A parabolic quantum dot with Dresselhaus coupling in a magnetic field

An electron in the continuum plane has H = ½π² + 4.5r² + (1/3)(σ_xπ_x − σ_yπ_y) + σ_z, with π = p + 1.25(−y, x) for a field B = 2.5, Pauli matrices σ and ħ = m = e = 1. Enclose E, the second level with J = L_z − σ_z/2 = −5/2.

Bounds, including intermediate ones, are rounded outwards (lower ones down, upper ones up). Relative gaps come from the printed numbers.

The Fock–Darwin frequencies are Ω = √(9 + 1.5625) = 3.25 and Ω ± B/2 = 4.5 and 2. With n₊ and n₋ circular quanta, L_z = n₊ − n₋ and the energy is 3.25 + 4.5n₊ + 2n₋ + σ_z. The coupling raises n₊ while turning ↓ to ↑, with the squared element (1/3·4.5)²(n₊ + 1)/3.25 = (9/13)(n₊ + 1), and raises n₋ while turning ↑ to ↓, with (16/117)(n₋ + 1). The sector is a chain with energies aᵢ and bonds bᵢ from i to i + 1:
i | n₊, n₋, spin | aᵢ | bᵢ²
0 | 0, 2, ↑ | 8.25 | 16/39
1 | 0, 3, ↓ | 8.25 | 9/13
2 | 1, 3, ↑ | 14.75 | 64/117
3 | 1, 4, ↓ | 14.75 | 18/13
4 | 2, 4, ↑ | 21.25 | 80/117
5 | 2, 5, ↓ | 21.25 | 27/13
6 | 3, 5, ↑ | 27.75 | 32/39

Cutting the chain gives upper bounds. For lower bounds, Cauchy–Schwarz trades each bond b of the tail for shifts −w and −b²/w of its two sites. If the tail then stays above ε, there are at most as many levels below ε as negative pivots dᵢ = aᵢ − ε − bᵢ²/dᵢ₊₁.

Keep 3 sites, with w alternating between 0.095 and 0.12 from b₂ on. Site 3 becomes 14.75 − 0.12 − (64/117)/0.095 ≥ 8.87201, and site 4 becomes 21.25 − 0.095 − (18/13)/0.12 ≥ 9.61653. Every two sites these rise by 5.1 and 0.73. At ε = 8.83380:
  d₂ = 5.9162 − 0.095 ≈ 5.8212
  d₁ = −0.5838 − (9/13)/5.8212 ≈ −0.7027287
  d₀ = −0.5838 + (16/39)/0.7027287 ≈ 0.0000048
With one negative pivot, E ≥ 8.83380. The plain cut at ε = 8.83467 has
  d₂ = 5.91533
  d₁ = −0.58467 − (9/13)/5.91533 ≈ −0.701706
  d₀ = −0.58467 + (16/39)/0.701706 ≈ −0.000014
With two negative pivots, E ≤ 8.83467.

Keep 5 sites, with w alternating between 0.056 and 0.12 from b₄ on. Site 5 becomes 21.25 − 0.12 − (80/117)/0.056 ≥ 8.919987789, and site 6 becomes 27.75 − 0.056 − (27/13)/0.12 ≥ 10.386307692. Every two sites these rise by 4.1 and 0.73. At ε = 8.833809561:
  d₄ = 12.416190439 − 0.056 ≈ 12.36019044
  d₃ = 5.916190439 − (18/13)/12.36019044 ≈ 5.804168267
  d₂ = 5.916190439 − (64/117)/5.804168267 ≈ 5.8219463506
  d₁ = −0.583809561 − (9/13)/5.8219463506 ≈ −0.70272300517
  d₀ = −0.583809561 + (16/39)/0.70272300517 ≈ 0.0000000016
With one negative pivot, E ≥ 8.833809561. The plain cut at ε = 8.833809638 has
  d₄ = 12.416190362
  d₃ = 5.916190362 − (18/13)/12.4161904 ≈ 5.80467344
  d₂ = 5.916190362 − (64/117)/5.80467344 ≈ 5.821954476
  d₁ = −0.583809638 − (9/13)/5.821954476 ≈ −0.7027229162
  d₀ = −0.583809638 + (16/39)/0.7027229162 ≈ −0.0000000015
With two negative pivots, E ≤ 8.833809638.

In exact arithmetic, with gaps relative to the oscillator energy 3.25:
sites | first w | lower | upper | relative gap | seconds
2 | 0.12 | 8.833 | 8.891 | 0.018 | 0.05
3 | 0.095 | 8.83380 | 8.83467 | 2.7e-4 | 0.04
4 | 0.12 | 8.833808 | 8.833826 | 5.5e-6 | 0.04
5 | 0.056 | 8.833809561 | 8.833809638 | 2.4e-8 | 0.04

The eigenstate's weights on sites 0 to 4 are about 0.5411, 0.4495, 0.0092, 1.5e-4 and 1.4e-6 (uncertified). They give ⟨σ_z⟩ ≈ 0.101.

The lowest level at six values of J:
J | without the coupling | lower | upper
3/2 | 6.75 | 6.54291 | 6.54292
1/2 | 2.25 | 2.14485 | 2.14486
−1/2 | 4.25 | 3.82650 | 3.82651
−3/2 | 6.25 | 5.67536 | 5.67537
−5/2 | 8.25 | 7.55898 | 7.55899
−7/2 | 10.25 | 9.46072 | 9.46073
Of these, J = 1/2 is the lowest. Any other J has n₊ ≥ 2 or n₋ ≥ 4, so its quanta carry at least 8. Completing squares with a share 0.15 of that energy absorbs the coupling, and leaves at least 3.25 + 0.85·8 + min(−1 − (2/13)/0.15, 1 − (8/117)/0.15) ≥ 8.024, so J = 1/2 is the ground state.